A tromino in the magnetic field B = 6

■ ·
■ ■

These unit squares have the origin at the picture's lower left corner. Bound the lowest eigenvalue λ₁ of the continuum (−i∇ − A)², with curl A = B and hard walls.

Bounds, including that on |A|, are rounded outwards (lower ones down, upper ones up). Percentages come from the printed bounds.

The flux is 6×3/2π = 2.86 quanta. Take A = B(−0.5y + 0.5, 0.5x − 0.5).

hull corner | A/B | squared
(0, 0) | (0.5, −0.5) | 0.5
(2, 0) | (0.5, 0.5) | 0.5
(2, 1) | (0, 0.5) | 0.25
(1, 2) | (−0.5, 0) | 0.25
(0, 2) | (−0.5, −0.5) | 0.5

So |A| ≤ 0.708B, and by the triangle inequality no √λₙ moves faster than 0.708 per unit of B. If the bound so carried for level n exceeds Ritz value n − 1, Lehmann–Goerisch restores tight lower bounds below n. Each step thus spends at least one level. At B = 0, where Lehmann–Goerisch starts the chain from Liu's bound on a higher level, 9.6395 ≤ λ₁ ≤ 9.6401. Each row carries one bound to the next field, checks it against the Ritz value below it, and encloses λ₁ there.

at the old B | new B | carried bound | Ritz | λ₁
λ₂₁ ≥ 111.9 | 0.6 | (√111.9 − 0.4248)² ≥ 103.0 | λ₂₀ ≤ 101.9 | 9.651 to 9.652
λ₂₀ ≥ 101.2 | 0.7 | (√101.2 − 0.0708)² ≥ 99.78 | λ₁₉ ≤ 99.09 | 9.655 to 9.657
λ₁₇ ≥ 96.91 | 1 | (√96.91 − 0.2124)² ≥ 92.77 | λ₁₆ ≤ 92.18 | 9.672 to 9.673
λ₁₆ ≥ 91.57 | 1.1 | (√91.57 − 0.0708)² ≥ 90.22 | λ₁₅ ≤ 89.08 | 9.678 to 9.680
λ₁₅ ≥ 88.45 | 1.7 | (√88.45 − 0.4248)² ≥ 80.64 | λ₁₄ ≤ 79.83 | 9.733 to 9.735
λ₁₄ ≥ 79.79 | 2.25 | (√79.79 − 0.3894)² ≥ 72.98 | λ₁₃ ≤ 72.63 | 9.804 to 9.806
λ₁₃ ≥ 72.28 | 2.45 | (√72.28 − 0.1416)² ≥ 69.89 | λ₁₂ ≤ 69.32 | 9.835 to 9.837
λ₁₂ ≥ 69.14 | 2.85 | (√69.14 − 0.2832)² ≥ 64.51 | λ₁₁ ≤ 64.22 | 9.904 to 9.905
λ₁₁ ≥ 63.92 | 3.3 | (√63.92 − 0.3186)² ≥ 58.92 | λ₁₀ ≤ 58.57 | 9.993 to 9.995
λ₁₀ ≥ 58.40 | 4.05 | (√58.40 − 0.531)² ≥ 50.56 | λ₉ ≤ 49.93 | 10.17 to 10.18
λ₈ ≥ 48.70 | 4.45 | (√48.70 − 0.2832)² ≥ 44.82 | λ₇ ≤ 44.60 | 10.28 to 10.29
λ₇ ≥ 44.52 | 4.75 | (√44.52 − 0.2124)² ≥ 41.73 | λ₆ ≤ 41.43 | 10.36 to 10.38
λ₆ ≥ 41.15 | 5.6 | (√41.15 − 0.6018)² ≥ 33.79 | λ₅ ≤ 33.40 | 10.64 to 10.66
λ₅ ≥ 33.35 | 6 | (√33.35 − 0.2832)² ≥ 30.15 | λ₄ ≤ 27.59 | 10.7965 to 10.7975

After 14 steps with 851 quintic functions (2.5 s), 10.7965 ≤ λ₁ ≤ 10.7975, a width of 0.086% of the magnetic shift, which is about 10.7975 − 9.6395 = 1.158. Also 15.46 ≤ λ₂ ≤ 15.47 and 19.75 ≤ λ₃ ≤ 19.76. The Landau bound λ₁ ≥ B reaches 56% of λ₁, and the diamagnetic bound, which is the field-free 9.6395, reaches 89%. Uncertified, the field-free state has the position covariance C ≈ [0.107, −0.039; −0.039, 0.107], so its shift B² det C/tr C ≈ 1.67 in the best linear gauge is 1.44 times the true one.